Building the Kantorovich potential of three dipoles on 6 sites of a square lattice

A finite lattice model has three dipoles, at most one per site. The sites are A (1,0), B (0,1), C (1,1), D (2,1), E (1,2), F (2,2):

    A
  B C D
    E F

The dipolar pair energy 200/r³ is rounded to w = 200, 71, 25, 18 at squared distances r² = 1, 2, 4, 5. The mean occupations are ρ = A 0.8, B 0.4, C 0.8, D 0.4, E 0.4, F 0.2. A plan is a mixture of configurations (lists of occupied sites) with these means, and V is the least mean repulsion of any plan. No quantum state with these occupations has less.

The pair energies are
   B   C   D   E   F
A 71 200  71  25  18
B    200  25  71  18
C        200 200  71
D             71 200
E                200

Given any potential u on the sites, call a configuration's repulsion minus its sum of u its net energy. If c is the lowest of the 20 net energies, averaging gives V ≥ c + Σ u_i ρ_i. Start from u = 0. The lowest configuration is ABF, so V ≥ c = 71 + 18 + 18 = 107.

If every lowest configuration has at most k dipoles in a set S, but ρ(S) > k, raising u on S by δ gains δ(ρ(S) − k), until a fuller configuration ties. Each step scans many sets for an S with a large gain. It lists the configurations that are lowest, then one that ties with them soonest and its present net energy.
1. S = C has ρ = 0.8 but gets none from ABF. ACF has 1 there, at 289, so δ = 182. Now u = (0, 0, 182, 0, 0, 0), c = 107, V ≥ 252.6.
2. S = ABCDE has ρ = 2.8 but gets 2 from ABF, ACF, BCF. ABD has 3 there, at 167, so δ = 60. Now u = (60, 60, 242, 60, 60, 0), c = −13, V ≥ 300.6.
3. S = CD has ρ = 1.2 but gets at most 1 from ABD, ABE, ABF, ACF, ADE, BCF, BDE. BCD has 2 there, at 425 − 60 − 242 − 60 = 63, so δ = 76. Now u = (60, 60, 318, 136, 60, 0), c = −89, V ≥ 315.8.
4. S = ABCE has ρ = 2.4 but gets 2 from ABD, ACF, ADE, BCD, BCF, BDE. ABE has 3 there, at 167 − 60 − 60 − 60 = −13, so δ = 76. Now u = (136, 136, 394, 136, 136, 0), c = −241, V ≥ 346.2.

The lowest configurations can now be mixed into ρ, and such a plan attains the bound:
probability | configuration | repulsion | sum of u
0.4 | ACE | 200 + 25 + 200 = 425 | 666
0.2 | ABD | 71 + 71 + 25 = 167 | 408
0.2 | ACF | 200 + 18 + 71 = 289 | 530
0.2 | BCD | 200 + 25 + 200 = 425 | 666
Hence V = 0.4·425 + 0.2·167 + 0.2·289 + 0.2·425 = 346.2, which is 101.64 below the mean field, Σ_{i<j} w_ij ρ_i ρ_j = 447.84. Relative to that 101.64, the gap was 235% initially, 92% after step 1, 45% after step 2 and 30% after step 3.

An error in the potential leaves the bound valid, at this price:
change | a lowest configuration | change in c | change in Σ u_i ρ_i | loss
u_A + 5 | ABD | −5 | 4 | 1
u_A − 5 | BCD | 0 | −4 | 4
u_C + 5 | ACE | −5 | 4 | 1
u_C − 5 | ABD | 0 | −4 | 4
u_B + 5 | ABD | −5 | 2 | 3
u_B − 5 | ACE | 0 | −2 | 2
u_D + 5 | ABD | −5 | 2 | 3
u_D − 5 | ABE | 0 | −2 | 2